Choosing operators to bound an observable: one N–H σ bond and two lone pairs of the molecule N=C(N)CS with its N3–H8 bond stretched to 1.50 Å

The molecule C₂H₆N₂S (SMILES N=C(N)CS, with its heavy atoms numbered from the left), with its N3–H8 bond stretched from 1.00 to 1.50 Å. We keep 6 electrons in 4 localized RHF/6-31G orbitals, and freeze the other 42. Filled in the mean field: 1 = σ(N3–H8), 2 = sp(N1), 3 = p(N3). Empty: 4 = σ*(N3–H8).

Let a_p and b_p remove an up and a down electron from orbital p, and E_pq = a_p†a_q + b_p†b_q. Then H = Σ h_pq E_pq + ½ Σ (pq|rs) (E_pq E_rs − δ_qr E_ps) is defined by these rounded integrals, with h_pq = h_qp and (pq|rs) = (qp|rs) = (rs|pq). Any others are set to zero. That can drop small repulsion integrals, apart from their mean field, which we add to h. With that and the rounding, this H is only a model of the active space. Energies are in millihartree.
h11 = −2490, h22 = −2009, h33 = −2421, h44 = −1944, h12 = −39, h13 = −34, h14 = −385, h23 = −2, h24 = −14, h34 = −17
(11|11) = 599, (11|22) = 166, (11|33) = 479, (11|44) = 564, (22|22) = 730, (22|33) = 208, (22|44) = 163, (33|33) = 615, (33|44) = 437, (44|44) = 595
(13|13) = 37, (14|14) = 174, (23|23) = 2, (24|24) = 6, (34|34) = 19
(11|13) = 7, (11|14) = 60, (11|24) = 25, (11|34) = 6, (22|12) = 4, (22|13) = −3, (22|14) = 26, (22|24) = −45, (22|34) = −2, (33|12) = 9, (33|13) = 11, (33|14) = 148, (33|24) = 11, (33|34) = 9, (44|12) = −5, (44|13) = 7, (44|14) = −4, (44|24) = 28, (44|34) = 5
(12|14) = 12, (13|23) = 2, (13|34) = 24, (14|24) = −6, (14|34) = 3, (23|34) = 2

E₀ is the lowest energy of this finite-basis H for 6 electrons with total spin 0. ⟨H⟩ is linear in the moments γ_pq = ⟨E_pq⟩ and Γ(pq|rs) = ⟨E_pq E_rs⟩ − δ_qr γ_ps, the spin-free one- and two-electron reduced density matrices (RDMs). As H is real, we can take the state to be real, with γ_pq = γ_qp and Γ(pq|rs) = Γ(rs|pq) = Γ(qp|sr). Minimizing ⟨H⟩ over all values of the moments that meet a chosen set of necessary conditions is a semidefinite program, and gives a lower bound (the variational 2-RDM method, or bootstrap).

Our operators are the excitations E_pq, the triplet excitations M_pq = √6 b_p†a_q, the singlet pairs S_pq = b_q a_p + b_p a_q, the triplet pairs T_pq = √6 a_q a_p, the hole pairs S† and T†, and c_p = √2 a_p and c†. The square roots only clear fractions. Averaging a state over all directions of its spin leaves γ and Γ unchanged, so we always do so, for trial states too. Then γ and Γ determine the averages of our operators' products. Normal ordering gives
⟨E_pq†E_rs⟩ = δ_pr γ_qs + Γ(qp|rs)
⟨M_pq†M_rs⟩ = 3δ_pr γ_qs − Γ(qp|rs) − 2Γ(qs|rp)
⟨S_pq†S_rs⟩ = Γ(pr|qs) + Γ(ps|qr)
⟨T_pq†T_rs⟩ = Γ(pr|qs) − Γ(ps|qr)
For holes, add 2δ_pq w_rs + 2δ_rs w_pq − δ_ps w_rq − δ_rq w_ps to each Γ(pq|rs), where w = δ − γ.

The N-representability conditions that we impose are:
- Sum rules, two for the number of electrons and one for the total spin: Σ γ_pp = 6, Σ_r Γ(pq|rr) = 5γ_pq and Σ_r Γ(pr|rq) = −γ_pq.
- Box bounds: 0 ≤ γ_pp ≤ 2, 0 ≤ Γ(pp|qq) ≤ 4, and any other γ is within ±1 and Γ within ±2.
- ⟨A†A⟩ ≥ 0 for each single operator A above.
- The square O†O has ⟨O†O⟩ ≥ 0 for every real combination O of the operators in a chosen basis, so that their moment matrix ⟨A†B⟩ is positive semidefinite. It has a block for each type of operator, and the constant 1 counts as type E. Complete blocks give the P (S, T), Q (S†, T†) and G (E, M) conditions. With only two holes, Q alone would already be exact.

This H is small enough to diagonalize, so we do that first. To make a trial state, we take the main kets of the exact lowest state, and optimize and round their amplitudes. This trial state, which we don't normalize, gives an upper bound. In its kets, pq creates the singlet pair a_p†b_q† + a_q†b_p†, and pp creates a_p†b_p†.
ψ = 200|11 22 33⟩ − 37|22 33 44⟩ − 3|11 22 44⟩ − 3|14 22 33⟩ − 2|12 33 44⟩
Its energy is U ≈ −8594.146, and its correlation energy, counted from its first ket, is 32. The orbitals hold 1.93, 2.00, 2.00 and 0.07 electrons. By the gap we mean U minus the lower bound, and by a gain or loss a rise or fall of the lower bound. We also solve with complete blocks beforehand, and use that bound and E₀ to judge our progress and decide when to stop.

We want to bound X = Γ(34|34) in the lowest state with this number and spin. It is twice the amplitude for moving a pair between orbitals 3 and 4, and is −0.0290 in ψ. That lowest state has ⟨H⟩ ≤ U, so we add that to the conditions, and find the least and the greatest X that they allow. We start from 41 operators, add 3 by a greedy search for the energy's bound, and drop 19 that add little to it. That gives this basis:
Block E: 1, E11, E14, E23, E32, E33, E34, E41, E44
Block M: M11, M14, M21, M22, M23, M24, M41, M44
Block S†: S11†, S14†, S22†, S33†, S44†
Block c†: all but c4†

We first find the interval that complete blocks allow, so that we can stop if ours gets nearly as narrow. At each step we look for single operators or groups of up to three that would rule out the solution at either end, and shortlist them by cheap estimates that use ψ. We try each candidate by solving for both ends again, and keep the one that narrows the interval most per operator. Those that we show or work through are picked afterwards: the winner, the best for each end and for the energy, and a sample that favours the better ones. We give each with the lowest eigenvalue that its block would have at each end's solution, and with what it would gain for the energy's own lower bound. The ends are rounded outwards, and their rises and falls follow from the rounded ends. Choices are made before rounding, and ties or very near ties are broken arbitrarily. Gains, losses and computed bounds follow from the rounded gaps, so a very small gain or loss shows as zero. Moments, matrix entries, weights and other diagnostics are each rounded from unrounded values, so they can disagree in the last digits, or show as zero when small. Numbers are computed in floating point unless they are called proved. Proved bounds are also rounded outwards, and the proof rounds U up. By the minimizer we mean the optimal moments, taken near their analytic centre if they aren't unique.

Step 1. Now −0.419 ≤ X ≤ 0.356, and the gap is 27.73. We try 19 candidates, and show 7.
The solution with the least X has Γ(13|23) = −2 (0.00 in ψ; coefficient 4 in ⟨H⟩). For A = M23 and B = M31,
⟨A†A⟩ = 3γ33 − 2Γ(22|33) − Γ(23|32) = 0.00
⟨A†B⟩ = −3Γ(13|23) = 6, ⟨B†B⟩ = 3γ11 − 2Γ(11|33) − Γ(13|31) = 0.29
So O = A − B has ⟨O†O⟩ = −12, against less than 0.1 in ψ.
add | eigenvalue at the least X | at the greatest | rise of the least X | fall of the greatest | gain for the energy
E12 | −1.5 | −1.5 | 0.032 | 0.029 | 2.90
E13 | −3.3 | −3.3 | 0.307 | 0.329 | 26.95
E31 | −3.3 | −3.3 | 0.328 | 0.350 | 27.30
M12 | −0.14 | −0.072 | 0.009 | 0.006 | 0.03
M13 | −6.4 | −6.4 | 0.174 | 0.176 | 19.09
M31 | −8.8 | −8.9 | 0.346 | 0.358 | 27.48
T12†, T23† | −2.3 | −2.3 | 0.021 | 0.022 | 2.90
We keep M31, which moves an electron from σ(N3–H8) to p(N3) and flips its spin.

Step 2. Now −0.0724 ≤ X ≤ −0.0020, and the gap is 0.250. We try 24 candidates, and show 9.
The solution with the greatest X has γ44 = 0.0662 (0.0674 in ψ). For A = M14, B = M41 and C = M42,
⟨A†A⟩ = 3γ44 − 2Γ(11|44) − Γ(14|41) = 0.19551
⟨A†B⟩ = −3Γ(14|14) = 1.0644, ⟨B†B⟩ = 3γ11 − 2Γ(11|44) − Γ(14|41) = 5.800
⟨A†C⟩ = −3Γ(14|24) = −0.078, ⟨B†C⟩ = 3γ12 − 2Γ(12|44) − Γ(14|42) = 0, ⟨C†C⟩ = 3γ22 − 2Γ(22|44) − Γ(24|42) = 5.80
So O = A − 0.18B + 0.01C has ⟨O†O⟩ = −0.00073, against 0.00015 in ψ.
add | at the least | at the greatest | rise | fall | energy
E21 | −0.0020 | −0.00059 | 0.0051 | 0.0053 | 0.062
E24 | −0.0042 | −0.00032 | 0.0060 | 0.0004 | 0.029
M34 | −0.025 | −0.011 | 0.0014 | 0.0003 | 0.011
M42 | −0.0023 | −0.0019 | 0.0128 | 0.0109 | 0.144
S11, S12, S44 | 0.0051 | −0.00045 | 0.0000 | 0.0019 | 0.000
S23† | −0.0014 | −0.00027 | 0.0004 | 0.0000 | 0.005
T12†, T23† | −0.0032 | −0.0011 | 0.0025 | 0.0015 | 0.027
T12†, T23†, T34† | −0.0094 | −0.0011 | 0.0081 | 0.0016 | 0.046
T14†, T34† | −0.0032 | −0.0011 | 0.0025 | 0.0015 | 0.027
We keep M42, which moves an electron from sp(N1) to σ*(N3–H8) and flips its spin.

Step 3. Now −0.0596 ≤ X ≤ −0.0129, and the gap is 0.106. We try 23 candidates, and show 8.
The solution with the least X has Γ(34|34) = −0.060 (−0.029 in ψ; coefficient 19 in ⟨H⟩) and Γ(23|34) = −0.0007 (0.0003 in ψ; coefficient 4 in ⟨H⟩). For A = E34, B = E32 and C = E43,
⟨A†A⟩ = γ44 + Γ(34|43) = 0.0018
⟨A†B⟩ = γ24 + Γ(23|34) = −0.0016, ⟨B†B⟩ = γ22 + Γ(23|32) = 0.0018
⟨A†C⟩ = Γ(34|34) = −0.060, ⟨B†C⟩ = Γ(23|43) = 0.000, ⟨C†C⟩ = γ33 + Γ(34|43) = 1.93
So O = A + 0.6B + 0.03C has ⟨O†O⟩ = −0.0013, against 0.00059 in ψ.
add | at the least | at the greatest | rise | fall | energy
E21 | −0.0016 | −0.00061 | 0.0032 | 0.0006 | 0.016
E43 | −0.0014 | −0.000080 | 0.0081 | 0.0005 | 0.030
M43 | −0.00048 | −0.000060 | 0.0008 | 0.0000 | 0.004
S12† | −0.0024 | −0.00065 | 0.0071 | 0.0012 | 0.028
S13† | −0.0084 | −0.0040 | 0.0030 | 0.0009 | 0.018
S24† | −0.00087 | −0.00028 | 0.0043 | 0.0006 | 0.015
S34† | −0.0018 | −0.0034 | 0.0011 | 0.0003 | 0.007
T12†, T34† | −0.0018 | −0.00033 | 0.0014 | 0.0000 | 0.007
We keep E43, which moves an electron from p(N3) to σ*(N3–H8).

Step 4. Now −0.0515 ≤ X ≤ −0.0134, and the gap is 0.076. We try 20 candidates, and show 9.
The solution with the least X has Γ(11|14) = −0.034 (−0.029 in ψ; coefficient 120 in ⟨H⟩) and γ12 = 0.0044 (0.0036 in ψ; coefficient −78 in ⟨H⟩). For A = S14†, B = S24† and C = S11†,
⟨A†A⟩ = 2 − γ11 − γ44 + Γ(11|44) + Γ(14|41) = 0.0012
⟨A†B⟩ = −γ12 + Γ(12|44) + Γ(14|42) = −0.00048, ⟨B†B⟩ = 2 − γ22 − γ44 + Γ(22|44) + Γ(24|42) = 0.0001
⟨A†C⟩ = −2γ14 + 2Γ(11|14) = −0.0126, ⟨B†C⟩ = 2Γ(12|14) = −0.0008, ⟨C†C⟩ = 4 − 4γ11 + 2Γ(11|11) = 0.13
So O = A + B + 0.1C has ⟨O†O⟩ = −0.0010, against 0.00005 in ψ.
add | at the least | at the greatest | rise | fall | energy
E31 | −0.00044 | −0.00053 | 0.0007 | 0.0007 | 0.005
M13 | −0.0057 | −0.0014 | 0.0038 | 0.0009 | 0.017
M32 | −0.0010 | −0.0053 | 0.0001 | 0.0001 | 0.001
M43 | −0.00032 | −0.000082 | 0.0009 | 0.0002 | 0.004
S12† | −0.0026 | −0.00066 | 0.0029 | 0.0013 | 0.015
S13† | −0.0036 | −0.0033 | 0.0028 | 0.0011 | 0.014
S24† | −0.00061 | −0.00029 | 0.0016 | 0.0008 | 0.009
S34† | −0.0012 | −0.0036 | 0.0001 | 0.0002 | 0.001
T14†, T23† | −0.0033 | −0.0018 | 0.0000 | 0.0000 | 0.000
We keep M13, which moves an electron from p(N3) to σ(N3–H8) and flips its spin.

Step 5. Now −0.0477 ≤ X ≤ −0.0143, and the gap is 0.059. We try 20 candidates, and show 8.
The solution with the greatest X has γ13 = 0.0011 (0.0000 in ψ; coefficient −68 in ⟨H⟩) and Γ(33|44) = 0.1317 (0.1339 in ψ). For A = T14† and B = T34†,
⟨A†A⟩ = 6 − 3γ11 − 3γ44 + Γ(11|44) − Γ(14|41) = 0
⟨A†B⟩ = −3γ13 + Γ(13|44) − Γ(14|43) = −0.00048, ⟨B†B⟩ = 6 − 3γ33 − 3γ44 + Γ(33|44) − Γ(34|43) = 0
So O = A + B has ⟨O†O⟩ = −0.0010, against 0 in ψ.
add | at the least | at the greatest | rise | fall | energy
E12 | −0.000033 | −0.000031 | 0.0004 | 0.0002 | 0.002
E21 | −0.00029 | −0.00016 | 0.0006 | 0.0004 | 0.003
E42 | −0.00015 | −0.00015 | 0.0007 | 0.0007 | 0.004
M12 | −0.00068 | −0.00057 | 0.0018 | 0.0015 | 0.010
S12† | −0.00062 | −0.00021 | 0.0024 | 0.0011 | 0.011
S13† | −0.00080 | −0.00069 | 0.0014 | 0.0010 | 0.008
T12†, T14†, T34† | −0.0023 | −0.00089 | 0.0025 | 0.0012 | 0.011
T14†, T34† | −0.00063 | −0.00048 | 0.0009 | 0.0008 | 0.006
We keep S12†, which puts a singlet pair into σ(N3–H8) and sp(N1).

Step 6. Now −0.0453 ≤ X ≤ −0.0154, and the gap is 0.048. We try 20 candidates, and show 9.
The solution with the greatest X has Γ(12|23) = −0.0011 (0.0000 in ψ; coefficient 0 in ⟨H⟩). For A = E21, B = E23 and C = E44,
⟨A†A⟩ = γ11 + Γ(12|21) = 0.00041
⟨A†B⟩ = γ13 + Γ(12|23) = −0.000168, ⟨B†B⟩ = γ33 + Γ(23|32) = 0.00023
⟨A†C⟩ = Γ(12|44) = 0.0071, ⟨B†C⟩ = Γ(23|44) = 0.0001, ⟨C†C⟩ = γ44 + Γ(44|44) = 0.131
So O = A + 0.6B − 0.05C has ⟨O†O⟩ = −0.00010, against 0.000077 in ψ.
add | at the least | at the greatest | rise | fall | energy
E21 | −0.00015 | −0.00010 | 0.0003 | 0.0002 | 0.001
E42 | −0.00011 | −0.000064 | 0.0002 | 0.0003 | 0.001
M12 | −0.00056 | −0.00047 | 0.0016 | 0.0013 | 0.009
M34, M43 | −0.0018 | −0.0013 | 0.0010 | 0.0008 | 0.005
S13† | −0.00068 | −0.00060 | 0.0011 | 0.0008 | 0.006
S23† | −0.0023 | −0.0020 | 0.0007 | 0.0007 | 0.004
S34† | −0.0012 | −0.0013 | 0.0003 | 0.0003 | 0.002
T12†, T14†, T23† | −0.00063 | −0.00055 | 0.0013 | 0.0012 | 0.008
c4† | −0.000004 | −0.000001 | 0.0000 | 0.0000 | 0.000
We keep M12, which moves an electron from sp(N1) to σ(N3–H8) and flips its spin.

We have added 6 operators. We stop here, because little is left to gain in this way. A greedy search for the energy's bound, in which we allow larger groups, would have added the same ones.
basis | least X | greatest X | energy's gap
chosen for X | −0.0437 | −0.0167 | 0.039
complete | −0.0431 | −0.0171 | 0.036

For a proof, we bound H + fX from below with our basis, where 1/|f| is about the multiplier of the energy condition at each end. The certificates, rounded to rational numbers and verified in exact arithmetic, prove that in every state with this number and spin:
⟨H⟩ + 5.9X ≥ −8594.4035, so ⟨H⟩ ≤ −8594.1456 gives X ≥ −0.0438.
⟨H⟩ − 5.8X ≥ −8594.0487, so ⟨H⟩ ≤ −8594.1456 gives X ≤ −0.0167.
So we have proved −0.0438 ≤ X ≤ −0.0167 in the lowest state of this H with this number and spin. The exact state from our earlier diagonalization has X ≈ −0.0301.